Local energies for hard-core bosons on an open chain of five sites

The bonds ⟨ij⟩ are 1–2, 2–3, 3–4, 4–5. N bosons, at most one to a site, have H = Σ [V nᵢnⱼ − t(bᵢ†bⱼ + bⱼ†bᵢ)]. Enclose the lowest eigenvalue E₀ for
  (a) N = 2; t = 1; V = 3
  (b) N = 2; t = 2 on 1–2, 4–5 and 1 elsewhere; V = 6 on 1–2, 4–5 and −4 elsewhere

Bounds are rounded outwards (lower ones down, upper ones up). Percentages come from the rounded numbers as printed.

(a) No off-diagonal element is positive, so by Perron–Frobenius some ground state is nonnegative and has every symmetry. Up to the site permutation (1 5)(2 4), the amplitudes (with their weights) are ψ₁ on 11000 (2), ψ₂ on 10100 (2), ψ₃ on 10010 (2), ψ₄ on 10001 (1), ψ₅ on 01100 (2), ψ₆ on 01010 (1). The weight w counts the configurations that share an amplitude. H is symmetric for the squared norm Σ wψ², and ⟨H⟩ = Σ wψ(Hψ)/Σ wψ². On the amplitudes, H acts as
  (Hψ)₁ = 3ψ₁ − ψ₂
  (Hψ)₂ = −ψ₁ − ψ₃ − ψ₅
  (Hψ)₃ = −ψ₂ − ψ₄ − ψ₆
  (Hψ)₄ = −2ψ₃
  (Hψ)₅ = −ψ₂ + 3ψ₅ − ψ₆
  (Hψ)₆ = −2ψ₃ − 2ψ₅
The row sums are 2, −3, −3, −2, 1, −4, so E₀ ≥ −4 (Gershgorin).

For any positive ψ, the lowest level is a weighted average of the entry-by-entry ratios Hψ/ψ, as the overlap of ψ with that nonnegative ground state shows. So the least ratio is a lower bound (Barta), while ⟨H⟩ is an upper bound. ψ = (1, 2, 3, 3, 1, 3) gives Hψ = (1, −5, −8, −6, −2, −8), with ratios of about 1, −2.5, −2.67, −2, −2, −2.67. The least gives E₀ ≥ −8/3 ≥ −2.6667, and ⟨H⟩ = (2 − 20 − 48 − 18 − 4 − 24)/(2 + 8 + 18 + 9 + 2 + 9) = −7/3 ≤ −2.3333.

ψ = (2, 9, 15, 12, 5, 16) gives Hψ = (−3, −22, −37, −30, −10, −40), with ratios of about −1.5, −2.44, −2.47, −2.5, −2, −2.5. The least gives E₀ ≥ −5/2 = −2.5, and ⟨H⟩ = (−12 − 396 − 1110 − 360 − 100 − 640)/(8 + 162 + 450 + 144 + 50 + 256) = −1309/535 ≤ −2.4467.

ψ = (7, 38, 66, 54, 20, 70) gives Hψ = (−17, −93, −162, −132, −48, −172), with ratios of about −2.43, −2.45, −2.45, −2.44, −2.4, −2.46. The least gives E₀ ≥ −86/35 ≥ −2.4572, and ⟨H⟩ = (−238 − 7068 − 21384 − 7128 − 1920 − 12040)/(98 + 2888 + 8712 + 2916 + 800 + 4900) ≤ −2.4504.

Hence −2.4572 ≤ E₀ ≤ −2.4504, a gap of 0.28% of the trial energy's depth below the best unsymmetrized configuration (at 0). Numerically (uncertified) E₀ ≈ −2.45045, so the lower bound has over 99% of the slack.

(b) Now
  (Hψ)₁ = 6ψ₁ − ψ₂
  (Hψ)₂ = −ψ₁ − ψ₃ − 2ψ₅
  (Hψ)₃ = −ψ₂ − 2ψ₄ − 2ψ₆
  (Hψ)₄ = −4ψ₃
  (Hψ)₅ = −2ψ₂ − 4ψ₅ − ψ₆
  (Hψ)₆ = −4ψ₃ − 2ψ₅
The row sums are 5, −4, −5, −4, −7, −6, so E₀ ≥ −7.

ψ = (1, 3, 4, 3, 6, 5) gives Hψ = (3, −17, −19, −16, −35, −28), with ratios of about 3, −5.67, −4.75, −5.33, −5.83, −5.6. The least gives E₀ ≥ −35/6 ≥ −5.8334, and ⟨H⟩ = (6 − 102 − 152 − 48 − 420 − 140)/(2 + 18 + 32 + 9 + 72 + 25) = −428/79 ≤ −5.4177.

ψ = (1, 8, 8, 6, 17, 12) gives Hψ = (−2, −43, −44, −32, −96, −66), with ratios of about −2, −5.375, −5.5, −5.33, −5.65, −5.5. The least gives E₀ ≥ −96/17 ≥ −5.6471, and ⟨H⟩ = (−4 − 688 − 704 − 192 − 3264 − 792)/(2 + 128 + 128 + 36 + 578 + 144) = −1411/254 ≤ −5.5551.

ψ = (4, 40, 39, 28, 89, 60) gives Hψ = (−16, −221, −216, −156, −496, −334), with ratios of about −4, −5.525, −5.54, −5.57, −5.57, −5.57. The least gives E₀ ≥ −496/89 ≥ −5.5731, and ⟨H⟩ = (−128 − 17680 − 16848 − 4368 − 88288 − 20040)/(32 + 3200 + 3042 + 784 + 15842 + 3600) ≤ −5.5604.

Hence −5.5731 ≤ E₀ ≤ −5.5604, a gap of 0.81% of the trial energy's depth below the best unsymmetrized configuration (at −4). Numerically E₀ ≈ −5.5608, so the lower bound has 97% of the slack.